Stability against breakup of charges (−2, +3, +3, −2, −2) of masses (10, 5, 5, 1, 1) in a plane

Five point charges move in a continuous plane, with H = Σ pᵢ²/2mᵢ + Σᵢ<ⱼ qᵢqⱼ/rᵢⱼ and ħ = 1. Particles 1 to 5 have charges −2, +3, +3, −2, −2 and masses 10, 5, 5, 1, 1. E is the bottom of the spectrum, at zero total momentum, with identical particles symmetric in space. Labels such as 12 name groups of particles. Is there a bound state, and by how much?

All bounds are rounded outwards (lower ones down, upper ones up). Percentages come from the printed numbers and, except the first trial function's, are rounded down.

By the HVZ theorem the continuum starts at the lowest breakup into two fragments. A trial energy proves binding only against lower bounds on those. A fragment with no attraction counts as 0, and a pair with attraction −g/r and ν = 1/mᵢ + 1/mⱼ has −2g²/ν. Triples are bounded below by a verified local energy (Barta) or by their pairs, and quadruples by a splitting into triples. Upper bounds come from Gaussians or from their own breakups. Rounded outwards:
12, 13: g = 6, ν = 0.3, energy −240
24, 25, 34, 35: g = 6, ν = 1.2, energy −60
123: [−240.42, −240.00], not shown to be below its pair 12
124, 125, 134, 135: [−249.97, −248.45], at least 3.5% below its pair 12
234, 235: [−60.16, −60.00], not shown to be below its pair 24
245, 345: [−80.99, −80.54], at least 34% below its pair 24
1234, 1235: [−349.28, −300.00]
1245, 1345: [−251.95, −248.45]
2345: [−150.78, −128.96]

The breakups, up to symmetry, are:
fragments | their charges | energy
245 + 13 | −1, +1 | [−320.99, −320.54]
124 + 35 | −1, +1 | [−309.97, −308.45]
1234 + 5 | +2, −2 | [−349.28, −300.00]
1245 + 3 | −3, +3 | [−251.95, −248.45]
123 + 45 | +4, −4 | [−240.42, −240.00]
2345 + 1 | +2, −2 | [−150.78, −128.96]
234 + 15 | +4, −4 | [−60.16, −60.00]
145 + 23 | −6, +6 | 0
The threshold is in [−349.28, −320.54]. If the lowest breakup has oppositely charged fragments, their 1/r tail binds them. Here every breakup is of that type. So the system is bound whatever a trial function gives.

A first trial function is exp(−Σ aᵢⱼrᵢⱼ²), with a₁₂ = a₁₃ = 170, a₂₄ = a₂₅ = a₃₄ = a₃₅ = 17 and the rest zero. Its kinetic energy is Σaν ≈ (2 × 170 × 0.3 + 4 × 17 × 1.2) ≈ 184. Each ⟨1/r⟩ is √(2π/Ω), where Ω is the pair's resistance in a network of conductances aᵢⱼ: Ω₁₂ = Ω₁₃ = 0.005392, Ω₁₄ = Ω₁₅ = 0.03235, Ω₂₃ = 0.009804, Ω₂₄ = Ω₂₅ = Ω₃₄ = Ω₃₅ = 0.03186, Ω₄₅ = 0.05882. The potential energy is −12 × 34.14 + 8 × 13.94 + 9 × 25.32 − 24 × 14.04 + 4 × 10.34 ≈ −366. The total, about −182, is 48% short of −349.28.

Sums of such Gaussians, symmetrized and with every aᵢⱼ locally optimized as a random search adds terms, under a growing cap on their widths, give in ball arithmetic the upper bounds U. Margins are relative, and rounded down.
Gaussians | U | margin below −349.28 | below −320.54 (no proof) | seconds
1 | −261 | −25.3% | −18.6% | 0.02
4 | −321 | −8.10% | 0.143% | 0.08
12 | −340 | −2.66% | 6.07% | 0.6
35 | −345.39 | −1.12% | 7.75% | 1.7
100 | −346.33 | −0.845% | 8.04% | 5.4
300 | −346.47 | −0.805% | 8.08% | 34

The system is bound, as argued above. But U doesn't get below −349.28, so no least binding energy is proved. A separate splitting of H into triples gives E ≥ −451.0, so the binding energy is at most 131.

In the last trial state (⟨1/r⟩ is rounded so as to raise the energy, and ⟨r⟩ is uncertified):
pairs | qᵢqⱼ | ⟨1/r⟩ | ⟨r⟩ | ⟨r⟩ of the pair alone
12, 13 | −6 | 50.164 | 0.0540 | 0.0250
14, 15 | +4 | 14.374 | 0.121 | –
23 | +9 | 17.144 | 0.0874 | –
24, 25, 34, 35 | −6 | 16.661 | 0.117 | 0.100
45 | +4 | 9.9026 | 0.164 | –